Bounds from the relative motion of a pair: 5 spin-polarized electrons in a 2D trap at coupling 1.2

In the 2D continuum and in oscillator units, 5 spin-polarized electrons have H = Σ (pᵢ² + rᵢ²)/2 + Σ 1.2/rᵢⱼ, with ten pairs. Bound the lowest energy E.

Final and intermediate bounds are rounded outwards (lower ones down, upper ones up), with their coefficients rounded in the safe direction. Gaps come from the printed bounds.

1. Hall and Post's identity. Σ pᵢ² = ((Σ pᵢ)² + Σ (pᵢ − pⱼ)²)/5, and the same holds for positions. So H is the centre of mass, at 1, plus 2/5 of a sum over pairs of h = −∇² + r²/4 + 3/r. All 10 pairs are odd in r.

2. The pair. If φu > 0 and Q = r(h − ε)(φu)/φ ≥ 0, then h ≥ ε at that angular momentum, by Barta's inequality. The polynomial u is the series solution of Q = 0, cut off and rounded down.
Odd pairs are lowest at ℓ = 1.
ε = 3.58, φ = r·exp(−0.225r²): Q = −ru″ − (3 − 0.9r²)u′ + (3 − 1.78r + 0.0475r³)u.
Then u = 1 + r gives Q ≥ 1.22r − 0.88r² + 0.0475r³ + 0.0475r⁴ ≥ r(r − 2.18)²(0.2546 + 0.0475r), term by term.
Hence E ≥ 1 + 4·3.58 = 15.32.

3. A tangent instead. 1/r is convex in r², so 1/r ≥ 3/(2d) − r²/(2d³) for any d > 0, which leaves a solvable oscillator. The sum of rᵢⱼ² is the particle number times the sum of squared distances from the centre of mass, so only the relative modes soften, to a frequency Ω. Here Ω² = 1 − 6/d³ and the constant is 18/d. Filling shells, the relative modes give at least 10Ω. At and near the optimized d:
d = 2.3: Ω = √(1 − 6/2.3³) ≥ 0.7119 and E ≥ 1 + 10·0.7119 + 18/2.3 ≥ 15.945
d = 2.5: Ω = √(1 − 6/2.5³) ≥ 0.7848 and E ≥ 1 + 10·0.7848 + 18/2.5 = 16.048
d = 3.1: Ω = √(1 − 6/3.1³) ≥ 0.8936 and E ≥ 1 + 10·0.8936 + 18/3.1 ≥ 15.742

4. A trial state. Fill the unit oscillator's orbitals, labelled by right and left circular quanta: (0,0) (1,0) (0,1) (2,0) (0,2) for all spins parallel. The pair distribution follows from the form factors ⟨a|e^(ik·r)|b⟩, quoted without e^(−x/2), where x = k²/2. Each mode contributes the Laguerre polynomial Lₙ(y) on the diagonal, and the squared modulus (m!/n!)y^(n−m)[Lₘ^(n−m)(y)]² between m < n quanta, with y = x/2. The squared form factors between different orbitals are x/2 for (0,0)(1,0), (0,0)(0,1); x²/8 for (0,0)(2,0), (0,0)(0,2); x²/4 for (1,0)(0,1); x − x²/2 + x³/16 for (1,0)(2,0), (0,1)(0,2); x³/16 for (1,0)(0,2), (0,1)(2,0); x⁴/64 for (2,0)(0,2).
The diagonal form factors sum to 5 − 3x + x²/4, whose square is 25 − 30x + 23x²/2 − 3x³/2 + x⁴/16.
Exchange removes the sum of all squared moduli, 5 + 2x² + x⁴/16.
Halving the rest, Σ⟨e^(ik·rᵢⱼ)⟩ = (10 − 15x + 19x²/4 − 3x³/4)e^(−x). By Fourier transformation, xʲe^(−x) adds to ⟨rˢ⟩ the Gaussian's value times (−s/2)(1 − s/2)…(j − 1 − s/2).
In Σ⟨1/rᵢⱼ⟩ the powers of x count as 1, 1/2, 3/4, 15/8 times √(π/2), which gives (10 − 15/2 + 57/16 − 45/32)·√(π/2) ≤ 5.8358.
No particle can lose a quantum, so the centre of mass is in its ground state, and the relative motion has the oscillator energy 6 + 4 = 10, half of it kinetic.

5. The upper bound. Stretching only the relative coordinates by t gives ⟨H⟩ ≤ 1 + 5/t² + 5t² + 7.0030/t. At t = 1.16, E ≤ 17.481.

Result: 16.048 ≤ E ≤ 17.481. Relative to the trial energy's rise above the free level, 17.481 − 11 = 6.481, the gaps are 33.3% (last polynomial) and 22.1% (tangent). The pair's numerical solution, which guided each ε, would raise 15.32 to 15.587 (uncertified).

Second case. 5 spin-polarized electrons have H = Σ (pᵢ² + rᵢ²)/2 + Σ 2/rᵢⱼ, with ten pairs.

1. Hall and Post's identity. Σ pᵢ² = ((Σ pᵢ)² + Σ (pᵢ − pⱼ)²)/5, and the same holds for positions. So H is the centre of mass, at 1, plus 2/5 of a sum over pairs of h = −∇² + r²/4 + 5/r. All 10 pairs are odd in r.

2. The pair.
Odd pairs are lowest at ℓ = 1.
ε = 4.40, φ = r·exp(−0.2r²): Q = −ru″ − (3 − 0.8r²)u′ + (5 − 2.8r + 0.09r³)u.
Then u = 1 + 1.6r gives Q ≥ 0.2 + 5.2r − 3.2r² + 0.09r³ + 0.144r⁴ ≥ r(r − 2.522)²(0.81633 + 0.144r), term by term.
ε = 4.544, φ = r·exp(−0.24r²): Q = −ru″ − (3 − 0.96r²)u′ + (5 − 2.624r + 0.0196r³)u.
Then u = 1 + 1.666r + 0.7132r² gives Q ≥ 0.002 + 0.0004r + 0.79377r² − 0.48250r³ + 0.032653r⁴ + 0.013978r⁵ ≥ r²(r − 2.702)²(0.10819 + 0.013978r), term by term.
The first polynomial gives E ≥ 1 + 4·4.40 = 18.6, and the last E ≥ 1 + 4·4.544 = 19.176.

3. A tangent instead. Here Ω² = 1 − 10/d³ and the constant is 30/d. Filling shells, the relative modes give at least 10Ω. At and near the optimized d:
d = 2.4: Ω = √(1 − 10/2.4³) ≥ 0.5259 and E ≥ 1 + 10·0.5259 + 30/2.4 = 18.759
d = 2.7: Ω = √(1 − 10/2.7³) ≥ 0.7013 and E ≥ 1 + 10·0.7013 + 30/2.7 ≥ 19.124
d = 3.4: Ω = √(1 − 10/3.4³) ≥ 0.8634 and E ≥ 1 + 10·0.8634 + 30/3.4 ≥ 18.457

4. A trial state. As in the last case.

5. The upper bound. Stretching only the relative coordinates by t gives ⟨H⟩ ≤ 1 + 5/t² + 5t² + 11.672/t. At t = 1.25, E ≤ 21.351.

Result: 19.176 ≤ E ≤ 21.351. Relative to the trial energy's rise above the free level, 21.351 − 11 = 10.351, the gaps are 26.6% (first polynomial), 21.0% (last polynomial) and 21.5% (tangent). The pair's numerical solution would raise 19.176 to 19.263 (uncertified).

Third case. 5 spin-polarized electrons have H = Σ (pᵢ² + rᵢ²)/2 + Σ 2.8/rᵢⱼ, with ten pairs.

1. Hall and Post's identity. Σ pᵢ² = ((Σ pᵢ)² + Σ (pᵢ − pⱼ)²)/5, and the same holds for positions. So H is the centre of mass, at 1, plus 2/5 of a sum over pairs of h = −∇² + r²/4 + 7/r. All 10 pairs are odd in r.

2. The pair.
Odd pairs are lowest at ℓ = 1.
ε = 5.11, φ = r·exp(−0.16r²): Q = −ru″ − (3 − 0.64r²)u′ + (7 − 3.83r + 0.1476r³)u.
Then u = 1 + 2.3r gives Q ≥ 0.1 + 12.2r − 7.34r² + 0.147r³ + 0.339r⁴ ≥ r(r − 2.55)²(1.875 + 0.339r), term by term.
ε = 5.32, φ = r·exp(−0.22r²): Q = −ru″ − (3 − 0.88r²)u′ + (7 − 3.56r + 0.0564r³)u.
Then u = 1 + 2.33r + 1.59r² gives Q ≥ 0.01 + 0.03r + 4.885r² − 2.806r³ + 0.1314r⁴ + 0.08967r⁵ ≥ r²(r − 2.78)²(0.6299 + 0.08967r), term by term.
ε = 5.389, φ = r·exp(−0.245r²): Q = −ru″ − (3 − 0.98r²)u′ + (7 − 3.429r + 0.0099r³)u.
Then u = 1 + 2.333r + 1.612r² + 0.3713r³ gives Q ≥ 0.001 + 0.006r + 0.000983r² + 0.24097r³ − 0.15847r⁴ + 0.015958r⁵ + 0.0036758r⁶ ≥ r³(r − 2.611)²(0.035153 + 0.0036758r), term by term.
The first polynomial gives E ≥ 1 + 4·5.11 = 21.44, and the last E ≥ 1 + 4·5.389 ≥ 22.55.

3. A tangent instead. Here Ω² = 1 − 14/d³ and the constant is 42/d. Filling shells, the relative modes give at least 10Ω. At and near the optimized d:
d = 2.6: Ω = √(1 − 14/2.6³) ≥ 0.4510 and E ≥ 1 + 10·0.4510 + 42/2.6 ≥ 21.66
d = 2.8: Ω = √(1 − 14/2.8³) ≥ 0.6018 and E ≥ 1 + 10·0.6018 + 42/2.8 ≥ 22.01
d = 3.5: Ω = √(1 − 14/3.5³) ≥ 0.8206 and E ≥ 1 + 10·0.8206 + 42/3.5 ≥ 21.20

4. A trial state. As in the last case.

5. The upper bound. Stretching only the relative coordinates by t gives ⟨H⟩ ≤ 1 + 5/t² + 5t² + 16.341/t. At t = 1.34, E ≤ 24.96.

Result: 22.55 ≤ E ≤ 24.96. Relative to the trial energy's rise above the free level, 24.96 − 11 = 13.96, the gaps are 25.2% (first polynomial), 17.3% (last polynomial) and 21.1% (tangent). The pair's numerical solution would raise 22.55 to 22.59 (uncertified).